A donor with 25 nuclei, in a field

An electron spin 1/2 has H = 50 Sᶻ + Σ A S·I (model values, MHz) with 1 × ³¹P (I = 1/2, A = 20) and 24 × ²⁹Si (I = 1/2, A = 3). Bound the lowest energy E at M = Sᶻ + Σ Iᶻ = −9, 0 and 7.

Bounds are rounded outwards (lower ones down, upper ones up), and the pieces' minima and the coefficients in Hψ/ψ are rounded down. Gains and percentages come from the printed bounds.

A star of bonds has no sign problem, so by Perron–Frobenius each group's total spin K is maximal in the lowest state, K = (1/2, 12). Give each a piece A S·K + βSᶻ − μm, with m = Sᶻ + Kᶻ. These sum to H − μM if Σβ = 50 + μ, and then E ≥ μM + the sum of their minima. Their lower Breit–Rabi levels are −A/4 − μm − ½√(A²(K+½)² + 2Aβm + β²), or AK/2 ± β/2 − μm in the stretched states m = ±(K+½). With μ = 0, β = (49, 1) gives E ≥ −31.463 − 19.961 = −51.424 at every M.

Barta's bound is E ≥ min Hψ/ψ for any ψ > 0, with the off-diagonal elements made negative. View a group as 2K qubits with n up, and take ψ = Π zⁿ. To the diagonal energy, flip-flops add −Σ|A|z(2K − n)/2 with the electron up, and −Σ|A|n/(2z) with it down.

M = −9. The basis state Sᶻ = −1/2, Kᶻ = (1/2, −9) gives E ≤ −(50 + 20×1/2 − 3×9)/2 = −16.5. With μ = −2 the minima are:
  A = 20, β = 10, at m = 0: −5 − ½√(20² + 10²) ≥ −16.181
  A = 3, β = 38, at m = −17/2: −0.75 − 17 − ½√(37.5² − 1938 + 38²) ≥ −32.852
So E ≥ −16.181 − 32.852 + 18 = −31.033. With z = (1.65, 0.625), Hψ/ψ is at least:
  electron up, Σn = 3: −37 + 26.5n₁ + 2.437n₂, least at (0, 3): −29.689
  electron down, Σn = 4: −2 − 16.061n₁ − 3.9n₂, least at (1, 3): −29.761
So E ≥ −29.761 by Barta. Diagonalizing 4 states certifies [−25.0799, −25.0798], with ⟨Kᶻ⟩ ≈ (0.24, −8.96).

M = 0. The basis state Sᶻ = −1/2, Kᶻ = (1/2, 0) gives E ≤ −(50 + 20×1/2)/2 = −30. With μ = −1 the minima are:
  A = 20, β = 16, at m = 0: −5 − ½√(20² + 16²) ≥ −17.807
  A = 3, β = 33, at m = −1/2: −0.75 − 0.5 − ½√(37.5² − 99 + 33²) ≥ −25.726
So E ≥ −17.807 − 25.726 = −43.533. With z = (2.2, 2.2), Hψ/ψ is at least:
  electron up, Σn = 12: −99.2 + 32n₁ + 4.8n₂, least at (0, 12): −41.6
  electron down, Σn = 13: −2 − 14.546n₁ − 2.182n₂, least at (1, 12): −42.73
So E ≥ −42.73 by Barta. Diagonalizing 4 states certifies [−38.0008, −38.0007], with ⟨Kᶻ⟩ ≈ (0.36, 0.01).

M = 7. The basis state Sᶻ = −1/2, Kᶻ = (1/2, 7) gives E ≤ −(50 + 20×1/2 + 3×7)/2 = −40.5. With μ = −0.6 the minima are:
  A = 20, β = 28.4, at m = 0: −5 − ½√(20² + 28.4²) ≥ −22.368
  A = 3, β = 21, at m = 15/2: −0.75 + 4.5 − ½√(37.5² + 945 + 21²) ≥ −22.671
So E ≥ −22.368 − 22.671 − 4.2 = −49.239. With z = (3.2, 6.2), Hψ/ψ is at least:
  electron up, Σn = 19: −253.2 + 42n₁ + 10.8n₂, least at (0, 19): −48
  electron down, Σn = 20: −2 − 13.125n₁ − 1.742n₂, least at (1, 19): −48.223
So E ≥ −48.223 by Barta. Diagonalizing 4 states certifies [−45.2465, −45.2464], with ⟨Kᶻ⟩ ≈ (0.44, 7.00).

Each bound's distance from the upper end of E's enclosure, relative to that end's gain below the basis state. The last two bounds optimize a log ψ that is quadratic in the n's:
M | gain | pieces | Barta | quadratic, lower | quadratic, upper
−9 | 8.5798 | 69% | 55% | −25.0799 (<0.01%) | −25.0798 (<0.01%)
0 | 8.0007 | 69% | 59% | −38.0008 (<0.01%) | −38.0007 (<0.01%)
7 | 4.7464 | 84% | 63% | −45.2465 (<0.01%) | −45.2464 (<0.01%)